Density-matrix bounds for iminoborane (HBNH) as N–B–H1 bends, (8e, 8o)

The model geometry is linear, with these bond lengths in Å: B–N 1.24; B–H1 1.18; N–H2 1.00. From there the angle N–B–H1 is set to θ = 90°, 105°, 120°, 135°, 150°, 165° and 180°, the two arms turning rigidly. At each point H is the Coulomb Hamiltonian of 8 electrons in the 8 natural orbitals of a ¹A′ CASSCF/cc-pVDZ solution, with 3 inner orbitals (3 a′) kept full. This finite model is defined by its integrals in double precision, and its lower bounds say nothing about the continuum.

Orbitals at 165° (Cs labels; main atomic weights):
1 (a′): σ(B–N); N 2p 31%, B 2s 29%, N 2s 25%
2 (a′): σ(B–H1); B 2p 41%, H1 1s 40%
3 (a″): π(B–N); N 2p 70%, B 2p 30%
4 (a′): in-plane π(B–N); N 2p 69%, B 2p 29%
5 (a′): in-plane π*(B–N); B 2p 60%, N 2p 28%
6 (a″): π*(B–N); B 2p 63%, N 2p 29%
7 (a′): σ*(B–N, B–H1); B 2s 54%, H1 1s 24%
8 (a′): σ*(B–N, B–H1); B 2p 49%, H1 1s 26%

E(θ) is H's lowest singlet eigenvalue, in millihartree (mEh) from −80.294 hartree. The correlation energy will mean its depth below the restricted Hartree–Fock solution of H that is reached from Φ, the closed-shell determinant of these orbitals with most weight in that state. How do the lower bounds hold up along this path, and do MP2 or coupled cluster fall below them?

Energy bounds are rounded outwards (lower ones down, upper ones up), and MP2, CCSD and CCSD(T) energies towards E. The bounds' gaps, and the percentages that follow, come from the printed numbers.

⟨H⟩ is linear in the one- and two-electron density matrices (the moments), so its minimum under conditions that every state obeys is a lower bound, here certified in interval arithmetic. The minimizing moments are called the optimum. With annihilators a, occupations n = a†a and their total N, ⟨B†B⟩ ≥ 0 for any linear combination B of monomials aa (D), a†a† (Q) or a†a (G). For aaa (T1) or a†aa (T2), the three-electron terms cancel in ⟨B†B + BB†⟩ ≥ 0. The moments are spin-invariant, and obey the sum rules ⟨X(N − 8)⟩ = ⟨XS_z⟩ = 0 for X = 1 or a†a.

Full CI gives the trial state Ψ (¹A′), which is numerically exact, so the gaps below are the lower bounds' own slack.
θ | natural occupations | weight of Φ | correlation energy | E ≤
90° | 1.99 1.96 1.95 1.89 0.12 0.05 0.02 0.01 | 0.90 | 133 | −24.588
105° | 1.99 1.97 1.95 1.91 0.10 0.05 0.02 0.02 | 0.91 | 130 | −53.057
120° | 1.99 1.97 1.95 1.93 0.08 0.05 0.02 0.02 | 0.92 | 124 | −76.538
135° | 1.98 1.98 1.95 1.94 0.07 0.05 0.02 0.02 | 0.93 | 120 | −94.759
150° | 1.98 1.98 1.95 1.95 0.06 0.05 0.02 0.01 | 0.93 | 117 | −107.665
165° | 1.98 1.98 1.95 1.95 0.05 0.05 0.02 0.01 | 0.94 | 115 | −115.305
180° | 1.98 1.98 1.95 1.95 0.05 0.05 0.02 0.01 | 0.94 | 114 | −117.822

Lower bounds, with each gap as a share of the correlation energy:
θ | DQ | DQG | DQG+T1 | DQG+T1+T2
90° | −574 (413%) | −39.62 (11%) | −30.38 (4.4%) | −25.396 (0.61%)
105° | −587 (411%) | −66.91 (11%) | −58.39 (4.1%) | −53.830 (0.59%)
120° | −597 (420%) | −89.16 (10%) | −81.37 (3.9%) | −77.255 (0.58%)
135° | −600 (421%) | −106.19 (9.5%) | −99.15 (3.7%) | −95.418 (0.55%)
150° | −600 (421%) | −118.09 (8.9%) | −111.74 (3.5%) | −108.279 (0.52%)
165° | −601 (422%) | −125.00 (8.4%) | −119.20 (3.4%) | −115.891 (0.51%)
180° | −601 (424%) | −127.26 (8.3%) | −121.66 (3.4%) | −118.398 (0.51%)
mean seconds | 0.2 | 0.4 | 0.9 | 7.6

Next is the DQG optimum, uncertified. An eigenvalue is the least value of a condition's mean square over B with coefficients of norm 1 (– if above −10⁻⁵).
θ | DQG gap | largest difference from Ψ's occupations | T1 eigenvalue | T2 eigenvalue | gap closed by T1
90° | 15.032 | 0.023 | −0.0097 | −0.013 | 61%
105° | 13.853 | 0.023 | −0.0083 | −0.011 | 62%
120° | 12.622 | 0.019 | −0.0077 | −0.0097 | 62%
135° | 11.431 | 0.015 | −0.0071 | −0.0085 | 62%
150° | 10.425 | 0.011 | −0.0067 | −0.0080 | 61%
165° | 9.695 | 0.0075 | −0.0063 | −0.0079 | 60%
180° | 9.438 | 0.0060 | −0.0061 | −0.0080 | 59%

At 90°, where the DQG gap is largest in mEh, Ψ has the leading weights |22220000⟩ 0.902, |22202000⟩ 0.035, |22111100⟩ 0.015 (digits are occupations of that point's natural orbitals, in order). The DQG optimum violates T1, for example on orbitals 3 [π(B–N)] and 6 [π*(B–N)]. For B = a₆↑a₃↓a₃↑ (braces are anticommutators), {B†, B} = n₃↑n₃↓n₆↑ + (1−n₃↑)(1−n₃↓)(1−n₆↑) = 1 − n₃↑ − n₃↓ − n₆↑ + n₃↑n₃↓ + n₃↑n₆↑ + n₃↓n₆↑ has the mean 0.0014 in Ψ, but −0.0020 in that optimum. Alone, this inequality gives E ≥ −39.55, closing 0.5% of the gap.

That optimum also violates T2, for example on orbitals 3 [π(B–N)], 5 [in-plane π*(B–N)] and 6 [π*(B–N)]. For B = a†₅↓a₆↑a₃↑, {B†, B} = n₃↑(1−n₅↓)n₆↑ + (1−n₃↑)n₅↓(1−n₆↑) = n₅↓ − n₃↑n₅↓ + n₃↑n₆↑ − n₅↓n₆↑ has the mean 0.0017 in Ψ, but −0.0014 in that optimum. Alone, this inequality gains next to nothing.

At 165°, Ψ has the leading weights |22220000⟩ 0.936, |22111100⟩ 0.015, |22202000⟩ 0.011. The DQG optimum violates T1, for example on orbitals 2 [σ(B–H1)], 5 [in-plane π*(B–N)] and 7, 8 [σ*(B–N, B–H1)]. Take B₁ = a₈↑a₅↑a₂↑ and B₂ = a₈↑a₇↑a₂↑.
rounded mean of | Ψ | DQG
{B₁†, B₁} = n₂↑n₅↑n₈↑ + (1−n₂↑)(1−n₅↑)(1−n₈↑) = 1 − n₂↑ − n₅↑ − n₈↑ + n₂↑n₅↑ + n₂↑n₈↑ + n₅↑n₈↑ | 0.0052 | 0.0024
{B₂†, B₂} = n₂↑n₇↑n₈↑ + (1−n₂↑)(1−n₇↑)(1−n₈↑) | 0.0010 | −0.0001
{B₁†, B₂} = [n₂↑n₈↑ − (1−n₂↑)(1−n₈↑)]a†₅↑a₇↑ = −(1 − n₂↑ − n₈↑)a†₅↑a₇↑ | −0.0018 | −0.0017
The last column's −0.0001 for B₂ is already impossible, and the cross term makes it worse. For B = B₁ + 2B₂, ⟨B†B + BB†⟩ = 0.0024 − 4×0.0001 − 4×0.0017 = −0.0048, against 0.0020 in Ψ. Alone, this 2×2 block gives E ≥ −124.89, closing 1.1% of the gap.

That optimum also violates T2, for example on orbitals 1 [σ(B–N)], 3 [π(B–N)], 4 [in-plane π(B–N)], 5 [in-plane π*(B–N)] and 6 [π*(B–N)]. Take B₁ = a†₁↓a₆↑a₅↑, B₂ = a†₃↓a₄↑a₁↑ and B₃ = a†₁↓a₄↑a₃↑, with {B₁†, B₂} = 0.
rounded mean of | Ψ | DQG
{B₁†, B₁} = (1−n₁↓)n₅↑n₆↑ + n₁↓(1−n₅↑)(1−n₆↑) = n₁↓ − n₁↓n₅↑ − n₁↓n₆↑ + n₅↑n₆↑ | 0.9513 | 0.9495
{B₂†, B₂} = n₁↑(1−n₃↓)n₄↑ + (1−n₁↑)n₃↓(1−n₄↑) | 0.0149 | 0.0156
{B₃†, B₃} = (1−n₁↓)n₃↑n₄↑ + n₁↓(1−n₃↑)(1−n₄↑) | 0.0063 | 0.0024
{B₁†, B₃} = [(1−n₁↓) + n₁↓]a†₅↑a†₆↑a₄↑a₃↑ = a†₅↑a†₆↑a₄↑a₃↑ | 0.0463 | 0.0517
{B₂†, B₃} = −[n₄↑ + (1−n₄↑)]a†₁↑a†₁↓a₃↓a₃↑ = −a†₁↑a†₁↓a₃↓a₃↑ | −0.0024 | −0.0042
For B = B₁ − 3B₂ − 13B₃, the last column gives ⟨B†B + BB†⟩ = 0.9495 + 9×0.0156 + 169×0.0024 − 26×0.0517 − 78×0.0042 = −0.1763, against 0.7591 in Ψ. Alone, this 3×3 block gives E ≥ −124.98, closing 0.2% of the gap.

At 180°, Ψ has the leading weights |22220000⟩ 0.937, |22111100⟩ 0.015, |22022000⟩ 0.011. The DQG optimum violates T1, for example on orbitals 2 [σ(B–H1)] and 7, 8 [σ*(B–N, B–H1)]. Take B₁ = a₈↓a₈↑a₂↑ and B₂ = a₇↓a₇↑a₂↑.
rounded mean of | Ψ | DQG
{B₁†, B₁} = n₂↑n₈↑n₈↓ + (1−n₂↑)(1−n₈↑)(1−n₈↓) = 1 − n₂↑ − n₈↑ − n₈↓ + n₂↑n₈↑ + n₂↑n₈↓ + n₈↑n₈↓ | 0.0047 | 0.0041
{B₂†, B₂} = n₂↑n₇↑n₇↓ + (1−n₂↑)(1−n₇↑)(1−n₇↓) | 0.0039 | 0.0013
{B₁†, B₂} = [n₂↑ + (1−n₂↑)]a†₈↑a†₈↓a₇↓a₇↑ = a†₈↑a†₈↓a₇↓a₇↑ | 0.0027 | 0.0036
In the last column the cross term's size exceeds the Cauchy–Schwarz limit √(0.0041×0.0013) = 0.0023. For B = B₁ − B₂, ⟨B†B + BB†⟩ = 0.0041 + 0.0013 − 2×0.0036 = −0.0018, against 0.0032 in Ψ. Alone, this 2×2 block, the better of two tried, gives E ≥ −127.18, closing 0.8% of the gap.

MP2, CCSD (iterated from the CISD amplitudes) and CCSD(T) are floating-point values for the same H, on the restricted Hartree–Fock solution that Φ relaxes to.
θ | HOMO–LUMO gap (hartree) | MP2 | CCSD | CCSD(T)
90° | 0.54 | −8.5 | −21.9 | −23.35
105° | 0.58 | −37.5 | −50.8 | −51.95
120° | 0.63 | −61.9 | −74.59 | −75.58
135° | 0.69 | −81.0 | −93.12 | −93.90
150° | 0.75 | −94.5 | −106.25 | −106.87
165° | 0.82 | −102.6 | −114.02 | −114.55
180° | 0.86 | −105.2 | −116.58 | −117.07
All the values shown lie above the upper bounds, and so above E.

One point's lower bound and another's upper bound enclose E(90°) − E(180°), which the trial energies put at 93.234.
conditions | at least | at most | width over that
DQG | −39.62 − (−117.822) = 78.202 | −24.588 − (−127.26) = 102.672 | 26%
DQG+T1 | −30.38 − (−117.822) = 87.442 | −24.588 − (−121.66) = 97.072 | 10%
DQG+T1+T2 | −25.396 − (−117.822) = 92.426 | −24.588 − (−118.398) = 93.81 | 1.5%
DQG+T1+T2 proves that 180° is the lowest of these points in this orbital space, whereas DQG+T1 cannot rule out 165°.